Frustrating spins 2 on a 6-site fragment of the face-centred cubic lattice

All 6 sites have spin s = 2. H = Σ J Sᵢ·Sⱼ over 7 bonds:
J = 1 on 1–6, 2–3, 3–4, 3–5, 4–6, 5–6
J = x on 1–5
As x rises from 0, bound the first point x* at which the ground state's total spin changes.

Bounds are rounded outwards (lower ones down, upper ones up), and the intercepts and slopes of the states' lines are rounded up. Percentages come from the printed bounds.

Write H = A + xB. For x ≤ 0, Lieb–Mattis applies to the sublattices {1,2,4,5} and {3,6}, of spins 4×2 = 8 and 2×2 = 4, so S = 4. Let E be the lowest energy with S = 4, and F that of the other 12 sectors. Certified diagonalization (<0.1 s) gives, at x = 0:
S | multiplets | energy ≥ | slope ⟨B⟩ ≤
0 | 65 | −21.413 | −0.337
1 | 180 | −23.180 | 0.741
2 | 260 | −24.797 | 1.783
3 | 295 | −26.311 | 2.825
4 | 285 | −27.741 | 3.872
5 | 240 | −24.068 | 3.828
6 | 180 | −19.652 | 3.779
7 | 120 | −14.468 | 3.737
The 5 sectors left out have energy ≥ −8.489.

Split B into solvable pieces:
  S₁·S₅ ≥ −2×(2 + 1) = −6
So B ≥ −6. By Weyl, F ≥ −26.311 − 6x while E's state at x = 0 gives E ≤ −27.74 + 3.872x, so x* ≥ 1.429/9.872 ≥ 0.144.

E and F are concave, so they lie above their chords and below their states' lines ⟨A⟩ + x⟨B⟩. The spin holds while one of E's lines is under F's chords, and has changed once one of F's lines is under E's chords. A coarse scan first finds the spin changed at x = 1, so start there.
x = 1: E ≥ −24.044 with line −27.277 + 3.234x, and F ≥ −25.958 (S = 2) with line −23.298 − 2.659x.
  −27.74 + 3.872x minus F's chord is −1.429 at 0 and 2.09 at 1, so x* ≥ 1×1.429/3.519 ≥ 0.40.
  −23.298 − 2.659x minus E's chord is 4.443 at 0 and −1.913 at 1, so x* ≤ 1×4.443/6.356 ≤ 0.70.
x = 0.5: E ≥ −25.83 with line −27.705 + 3.753x, and F ≥ −25.502 (S = 3) with line −25.77 + 0.539x.
  [0, 0.5] is safe: at worst, at 0.5, −25.828 < −25.502.
  −27.705 + 3.753x minus F's chord is −0.3265 at 0.5 and 2.006 at 1, so x* ≥ 0.5 + 0.5×0.3265/2.3325 ≥ 0.569.
  −25.77 + 0.539x minus E's chord is 0.3295 at 0.5 and −1.187 at 1, so x* ≤ 0.5 + 0.5×0.3295/1.5165 ≤ 0.609.
x = 0.63: E ≥ −25.346 with line −27.67 + 3.691x, and F ≥ −25.453 (S = 3) with line −25.599 + 0.233x.
  −27.67 + 3.691x minus F's chord is −0.3225 at 0.5 and 0.10833 at 0.63, so x* ≥ 0.5 + 0.13×0.3225/0.43083 ≥ 0.5973.
  −25.599 + 0.233x minus E's chord is 0.3475 at 0.5 and −0.10621 at 0.63, so x* ≤ 0.5 + 0.13×0.3475/0.45371 ≤ 0.5996.
x = 0.598: E ≥ −25.4636 with line −27.6808 + 3.7079x, and F ≥ −25.4609 (S = 3) with line −25.6387 + 0.2975x.
  [0.5, 0.598] is safe: at worst, at 0.598, −25.463 < −25.461.
  −27.6808 + 3.7079x minus F's chord is −0.0025758 at 0.598 and 0.108177 at 0.63, so x* ≥ 0.598 + 0.032×0.0025758/0.1107528 ≥ 0.5987.
  −25.6387 + 0.2975x minus E's chord is 0.002805 at 0.598 and −0.105275 at 0.63, so x* ≤ 0.598 + 0.032×0.002805/0.10808 ≤ 0.5989.

So 0.5987 ≤ x* ≤ 0.5989. The width is 0.033% of the lower end, and Weyl's bound reached 24% of that end. To first order in x, S = 3 would cross at (−26.311 + 27.741)/(3.872 − 2.825) ≈ 1.37. Classical spins start to cant near 0.571. Further diagonalization finds a ground state with S = 3 at x = 0.601; S = 2 at x = 1; S = 1 at x = 1.5 and 2; S = 0 at x = 3, 5 and 10.